Contact forces on a line: energy bounds for ABCD with masses 1 : 3 : 1 : 2

Particles on a continuous line, at zero total momentum, have H = Σpᵢ²/2mᵢ − Σgᵢⱼ δ(xᵢ − xⱼ), with ħ = 1, masses m_A = 1, m_B = 3, m_C = 1 and m_D = 2, and couplings g_AB = 4, g_AC = 3, g_AD = 1, g_BC = 4, g_BD = 1 and g_CD = 3. Bound the bottom E of the spectrum of ABCD, and test its stability.

Bounds given as decimals are rounded outwards (lower ones down, upper ones up), and decimal values of ε down. Percentages come from the printed numbers.

Pairs. If the kinetic energy is shared out as Σaᵢⱼpᵢⱼ², with pᵢⱼ conjugate to xᵢ − xⱼ, each attractive pair contributes at least −g²/4a. With μ the reduced mass, the naive a = 1/(6μ) drops the pairs' overall motion, and Hall and Post's a = (mᵢ + mⱼ)/(2μΣm) does not. Their optimized version also mixes spectators' momenta into each pᵢⱼ (particles are numbered alphabetically). Percentages are gaps to the best upper bound, relative to its size.
The attractive pairs AB, AC, AD, BC, BD and CD get a = (2/9, 1/3, 1/4, 2/9, 5/36, 1/4) and E ≥ −18 − 27/4 − 1 − 18 − 9/5 − 9 = −1091/20 (100%), or a = (8/21, 2/7, 9/28, 8/21, 25/84, 9/28) and E ≥ −21/2 − 63/8 − 7/9 − 21/2 − 21/25 − 7 ≥ −37.50 (37%). With p₁₂ = (p₁ − p₂)/2 − (2/9)(p₃ + p₄), p₁₃ = (p₁ − p₃)/2 − (1/50)p₂ − (2/25)p₄, p₁₄ = (p₁ − p₄)/2 + (3/58)p₂, p₂₃ = (p₂ − p₃)/2 + (7/34)p₁ + (2/17)p₄, p₂₄ = (p₂ − p₄)/2 + (11/42)p₁ + (4/21)p₃ and p₃₄ = (p₃ − p₄)/2 + (2/25)(p₁ + p₂), the shares can be a = (0.47842, 0.41911, 0.14228, 0.44844, 0.13274, 0.40613), rounded down, and E ≥ −31.83 (16%).

Orderings. Cut space into the orderings of the particles, and split each contact's g into shares y and y′ for the two orderings that meet there. In one ordering, give the particles numbers u that step up by y from left to right. Completing the squares |∂ᵢΨ + 2mᵢuᵢΨ|², with Σmu shifted to 0, absorbs those shares and leaves the energy ε = −2[Σmu² − (Σmu)²/Σm], so E ≥ min ε. One choice is y = g/2. Another is Barta's, 2mᵢuᵢ = −∂ᵢ ln ψ for ψ = exp(−Σκᵢⱼ|xᵢ − xⱼ|) with κ = μg, and then ε is ψ's local energy. Mirror images are counted together.
Here κ = 3 (AB), 3/2 (AC), 2/3 (AD), 3 (BC), 6/5 (BD) and 2 (CD).
ordering | ε for y = g/2 | 2mu from ψ | its ε
ABCD | −51 | −31/6, −6/5, 5/2, 58/15 | −409/20
ABDC | −117/7 | −31/6, −6/5, −2/15, 13/2 | −2083/60
ACBD | −194/7 | −31/6, −7/2, 24/5, 58/15 | −541/20
ACDB | −150/7 | −31/6, −7/2, 22/15, 36/5 | −573/20
ADBC | −11 | −31/6, −38/15, 6/5, 13/2 | −2179/60
ADCB | −285/7 | −31/6, −38/15, 1/2, 36/5 | −1423/60
BACD | −447/7 | −36/5, 5/6, 5/2, 58/15 | −317/20
BADC | −213/7 | −36/5, 5/6, −2/15, 13/2 | −1807/60
BCAD | −311/7 | −36/5, −1/2, 23/6, 58/15 | −397/20
BDAC | −68/7 | −36/5, −22/15, 13/6, 13/2 | −653/20
CABD | −194/7 | −13/2, −13/6, 24/5, 58/15 | −621/20
CBAD | −237/7 | −13/2, −6/5, 23/6, 58/15 | −649/20
Halving is limited by BACD, where u = (0, 2, 7/2, 5) and E ≥ −2[265/4 − (31/2)²/7] = −447/7 (134%). Barta's choice is limited by ADBC, and gives E ≥ −2179/60 (33%).

Best shares. Maximizing min ε, with y + y′ ≥ g at each contact, is a convex problem, whose solution is rounded here. The last column compares its multipliers with the orderings' probabilities in the best one-term trial state, each rounded so that they add up to 1.
ordering | y | ε | probability
ABCD | 2.262, 1.693, 0.221 | −27.59 | 0.109 / 0.126
ABDC | 2.186, 0.246, 2.779 | −27.60 | 0.111 / 0.097
ACBD | 1.165, 2.307, 0.317 | −27.60 | 0.104 / 0.106
ACDB | 1, 2.075, 0.683 | −27.58 | 0.065 / 0.062
ADBC | 1.681, 0.754, 2.64 | −27.59 | 0.097 / 0.086
ADCB | 1.635, 0.925, 1.36 | −27.60 | 0.065 / 0.066
BACD | 1.738, 1.105, 0.27 | −27.61 | 0.064 / 0.083
BADC | 1.814, −0.345, 2.73 | −27.59 | 0.069 / 0.063
BCAD | 1.531, 1.895, −0.635 | −27.59 | 0.063 / 0.073
BDAC | 0.744, 1.345, 2 | −27.60 | 0.057 / 0.053
CABD | 1.835, 1.883, 0.256 | −27.61 | 0.095 / 0.090
CBAD | 2.469, 2.117, −0.681 | −27.59 | 0.101 / 0.095
So E ≥ −27.61, and with six decimals in y, E ≥ −27.60 (0.99%, 0.09 s).

Upper bounds. The state exp(−Σ c × gap between neighbours) is continuous if each rate c depends only on the two groups that the gap separates, and an ordering then has weight Π1/c, as does its mirror image.
Barta's ψ has c = 31/6 (A|BCD), 36/5 (B|ACD), 13/2 (C|ABD), 58/15 (D|ABC), 191/30 (AB|CD), 26/3 (AC|BD) and 77/10 (AD|BC), and the weighted mean of its ε gives E ≤ −26.80. Rates (5.1, 7.8, 6, 4.6, 7.1, 8.5, 8) give −27.19, and a sum of six such terms gives −27.33 (5.7 s).

Result. The same method bounds the fragments, whose energies are the break-up thresholds. For the whole cluster, −27.60 ≤ E ≤ −27.33. The thresholds obey E(ABC) ≥ −18.49, E(BCD) ≥ −12.32, E(CD) + E(AB) ≥ −9.00 and E(ABD) ≥ −7.92, and the rest are no lower than the last, so ABCD is stable by at least 8.8.